Four estimates tested against bounds for the quantum Fredrickson–Andersen model on an open chain of three sites

The bonds ⟨ij⟩ are 1–2, 2–3. Each site is 0 or 1 (excited, at energy δ), and at least one is excited. A site flips with amplitude −g times its number of excited neighbours. On which side of the lowest eigenvalue E₀ do the usual estimates from three moments of a state φ fall?
  (a) g = 1; δ = −4; φ is spread over all configurations
  (b) g = 3; δ = 1; φ is built from a configuration of lowest energy
  (c) g = 1; δ = 2; φ is built from a configuration of lowest energy

Bounds are rounded outwards (lower ones down, upper ones up), while estimates and Ritz values are rounded to the nearest. Percentages come from the rounded numbers as printed.

(a) No off-diagonal element is positive, so by Perron–Frobenius some ground state is nonnegative and has every symmetry. Up to the site permutation (1 3), the amplitudes (with their weights) are ψ₁ on 100 (2), ψ₂ on 010 (1), ψ₃ on 110 (2), ψ₄ on 101 (1), ψ₅ on 111 (1). The weight w counts the configurations that share an amplitude. H is symmetric for the squared norm Σ wψ², and ⟨H⟩ = Σ wψ(Hψ)/Σ wψ². On the amplitudes, H acts as
  (Hψ)₁ = −4ψ₁ − ψ₃
  (Hψ)₂ = −4ψ₂ − 2ψ₃
  (Hψ)₃ = −ψ₁ − ψ₂ − 8ψ₃ − ψ₅
  (Hψ)₄ = −8ψ₄ − 2ψ₅
  (Hψ)₅ = −2ψ₃ − 2ψ₄ − 12ψ₅

φ = (1, 1, 1, 1, 1) has Hφ = (−5, −6, −11, −10, −16) and H²φ = (31, 46, 115, 112, 234). Its means of H, H² and H³ are −64/7, 684/7, −7980/7, so its energy is η = −64/7, with variance σ² = 692/49 and third central moment κ = 3988/343. In the span of φ and Hφ, the Ritz values are η + y ± √(y² + σ²) with y = κ/(2σ²), here −3021/346 ± √(994009/5866084 + 692/49) ≈ −12.512, −4.951, and φ's squared overlap with the lower state is p = [1 + y/√(y² + σ²)]/2 ≈ 0.554.

For any positive ψ, the lowest level is a weighted average of the entry-by-entry ratios Hψ/ψ, as the overlap of ψ with that nonnegative ground state shows. So the least ratio is a lower bound (Barta), while ⟨H⟩ is an upper bound. ψ = (2, 3, 12, 22, 57) gives Hψ = (−20, −36, −158, −290, −752), with ratios of about −10, −12, −13.17, −13.18, −13.19. The least gives E₀ ≥ −752/57 ≥ −13.1930, and ⟨H⟩ = (−80 − 108 − 3792 − 6380 − 42864)/(8 + 9 + 288 + 484 + 3249) ≤ −13.1807.

Hence −13.1930 ≤ E₀ ≤ −13.1807, a gap of 1.0% of the trial energy's depth below the best unsymmetrized configuration (at −12). Numerically (uncertified) E₀ ≈ −13.1835, so the lower bound has 77% of the slack.

Set against that enclosure, the estimates from φ (with the Ritz values and p unrounded) are
  Weinstein, η − σ: −12.901, above E₀
  Temple, η − σ²/(β − η) with the upper Ritz value for β: −12.512, above E₀
  Davidson, which multiplies the lower Ritz value's gain on η by 2 − p: −14.013, below E₀
  connected moments, η − σ⁴/κ: −26.297, below E₀
Temple's formula has returned the lower Ritz value, an upper bound: it needs a β that is at most the second level. Weinstein's interval η ± σ always holds some level, but here not the lowest.

(b) Now
  (Hψ)₁ = ψ₁ − 3ψ₃
  (Hψ)₂ = ψ₂ − 6ψ₃
  (Hψ)₃ = −3ψ₁ − 3ψ₂ + 2ψ₃ − 3ψ₅
  (Hψ)₄ = 2ψ₄ − 6ψ₅
  (Hψ)₅ = −6ψ₃ − 6ψ₄ + 3ψ₅

φ = (1, 0, 0, 0, 0) has Hφ = (1, 0, −3, 0, 0) and H²φ = (10, 18, −9, 0, 18). Its means of H, H² and H³ are 2/2, 20/2, 74/2, so η = 1, with σ² = 9 and κ = 9. The Ritz values are 3/2 ± √(1/4 + 9) ≈ −1.541, 4.541, and p ≈ 0.582.

ψ = (4, 8, 9, 9, 12) gives Hψ = (−23, −46, −54, −54, −72), with ratios −5.75, −5.75, −6, −6, −6. The least gives E₀ ≥ −6, and ⟨H⟩ = (−184 − 368 − 972 − 486 − 864)/(32 + 64 + 162 + 81 + 144) = −958/161 ≤ −5.9503.

Hence −6 ≤ E₀ ≤ −5.9503, a gap of 0.72% of the trial energy's depth below the best unsymmetrized configuration (at 1). Numerically E₀ ≈ −5.9519, so the lower bound has 97% of the slack.

Set against that enclosure, the estimates from φ (with the Ritz values and p unrounded) are
  Weinstein: −2.000, above E₀
  Temple: −1.541, above E₀
  Davidson: −2.603, above E₀
  connected moments: −8.000, below E₀

(c) Now
  (Hψ)₁ = 2ψ₁ − ψ₃
  (Hψ)₂ = 2ψ₂ − 2ψ₃
  (Hψ)₃ = −ψ₁ − ψ₂ + 4ψ₃ − ψ₅
  (Hψ)₄ = 4ψ₄ − 2ψ₅
  (Hψ)₅ = −2ψ₃ − 2ψ₄ + 6ψ₅

φ = (1, 0, 0, 0, 0) has Hφ = (2, 0, −1, 0, 0) and H²φ = (5, 2, −6, 0, 2). Its means of H, H² and H³ are 4/2, 10/2, 32/2, so η = 2, with σ² = 1 and κ = 2. The Ritz values are 3 ± √(1 + 1) ≈ 1.586, 4.414, and p ≈ 0.854.

ψ = (24, 47, 27, 9, 14) gives Hψ = (21, 40, 23, 8, 12), with ratios of about 0.875, 0.85, 0.85, 0.89, 0.86. The least gives E₀ ≥ 40/47 ≥ 0.8510, and ⟨H⟩ = (1008 + 1880 + 1242 + 72 + 168)/(1152 + 2209 + 1458 + 81 + 196) = 2185/2548 ≤ 0.8576.

Hence 0.8510 ≤ E₀ ≤ 0.8576, a gap of 0.58% of the trial energy's depth below the best unsymmetrized configuration (at 2). Numerically E₀ ≈ 0.85745, so the lower bound has 98% of the slack.

Set against that enclosure, the estimates from φ (with the Ritz values and p unrounded) are
  Weinstein: 1.000, above E₀
  Temple: 1.586, above E₀
  Davidson: 1.525, above E₀
  connected moments: 1.500, above E₀